Certified correlations of the spin-(1, ½) XYZ chain

Each cell n ∈ ℤ has spins aₙ and bₙ of lengths 1 and ½ (ħ = 1), and

H = Σₙ [aˣₙbˣₙ + bˣₙaˣₙ₊₁ + 0.5 (aʸₙbʸₙ + bʸₙaʸₙ₊₁) + 1.5 (aᶻₙbᶻₙ + bᶻₙaᶻₙ₊₁)].

Bound the mean of O = aˣₙaˣₙ₊₁, averaged over n, in every ground state, and then other correlations.

Bounds, including those on probabilities, are rounded outwards (lower ones down, upper ones up). Widths and probabilities come from the printed bounds.

The spectrum of O runs from −1 to 1. A matrix-product state of bond dimension χ = 32 has energy at most U = −1.6883 per cell. A ground state of H is a trial state for H + tΣₙO, so if that operator's energy is at least L(t), then t⟨O⟩ ≥ L(t) − U.

For t = 0.25, that operator is the sum of the translates of

K = 1.2 aˣ₁bˣ₁ − 0.2 aˣ₂bˣ₂ + bˣ₁aˣ₂ + 0.5 aʸ₂bʸ₂ + 0.5 bʸ₁aʸ₂ + 1.4 aᶻ₁bᶻ₁ + 0.1 aᶻ₂bᶻ₂ + 1.5 bᶻ₁aᶻ₂ + 0.25 aˣ₁aˣ₂.

The sectors of K begin at −1.7092 for even parity under Π(−1)^(s − m) and −1.695 for odd. So ⟨O⟩ ≥ (−1.710 + 1.6883)/0.25 ≥ −0.087.

For t = −0.25, take

K = aˣ₁bˣ₁ + bˣ₁aˣ₂ + 0.5 aʸ₁bʸ₁ + 0.5 bʸ₁aʸ₂ + 1.5 aᶻ₁bᶻ₁ + 1.5 bᶻ₁aᶻ₂ − 0.25 aˣ₁aˣ₂.

The sectors of K begin at −1.81904 for even parity and −1.81904 for odd. So ⟨O⟩ ≤ (−1.820 + 1.6883)/(−0.25) ≤ 0.527.

Averaged over translations, any state's density matrix on the consecutive sites a₁, b₁, a₂, b₂, a₃, b₃ (written a₁…b₃) has equal marginals on its first and last four spins. Minimizing the energy over all such matrices, at round values of t picked with hindsight from the optimization below, gives:

t | L(t) | ⟨O⟩
−0.2 | −1.7295 | ≤ 0.206
−0.1 | −1.7052 | ≤ 0.169
−0.05 | −1.6969 | ≤ 0.172
0.05 | −1.6862 | ≥ 0.042
0.1 | −1.6834 | ≥ 0.049
0.2 | −1.6808 | ≥ 0.037

With t optimized for each side, and shown rounded, the interval closes as follows. Each row rests on separate certificates, which are not printed. Widths are fractions of the operator's spectral range.

best cluster tried of each length, by L(0) | L(0) | best t (lower, upper) | ⟨O⟩ | width | time
a₁b₁a₂ | −1.737 | 0.412, −0.271 | −0.115 to 0.522 | 32% | 0.04 s
a₁…b₂ | −1.721 | 0.12197, −0.32 | −0.013 to 0.516 | 26% | 0.06 s
a₁…a₃ | −1.6959 | 0.124, −0.136 | 0.035 to 0.287 | 13% | 0.3 s
a₁…b₃ | −1.6906 | 0.08703, −0.073 | 0.050 to 0.166 | 5.8% | 1 s

Without any U, a₁…b₃ allows −1 to 1; with U = −1.49999 (χ = 1), −0.269 to 0.731; with U = −1.6868 (χ = 2), 0.035 to 0.184.

The same method bounds other means. The last two columns, from the density matrix that gives L(0) and from the trial state, are uncertified.

operator | spectral range | proved on a₁…b₃ | width | at L(0) | trial state
aˣₙbˣₙ | 1 | −0.164 to −0.116 | 4.8% | −0.139 | −0.131
aʸₙbʸₙ | 1 | −0.133 to −0.096 | 3.7% | −0.115 | −0.116
aᶻₙbᶻₙ | 1 | −0.448 to −0.413 | 3.5% | −0.432 | −0.437
(aᶻₙ)² | 1 | 0.913 to 0.948 | 3.5% | 0.932 | 0.938
aˣₙaˣₙ₊₁ | 2 | 0.050 to 0.166 | 5.8% | 0.105 | 0.069
aᶻₙaᶻₙ₊₁ | 2 | 0.814 to 0.889 | 3.8% | 0.855 | 0.867
aʸₙaʸₙ₊₁ | 2 | −0.049 to 0.028 | 3.9% | −0.015 | 0.005
bˣₙbˣₙ₊₁ | 0.5 | 0.014 to 0.039 | 5.0% | 0.026 | 0.022
bᶻₙbᶻₙ₊₁ | 0.5 | 0.174 to 0.201 | 5.4% | 0.188 | 0.191

These averages over n have consequences. The spin aₙ has z component 0 with mean probability 5.2 to 8.7%. The sign of ⟨aʸₙaʸₙ₊₁⟩ stays open.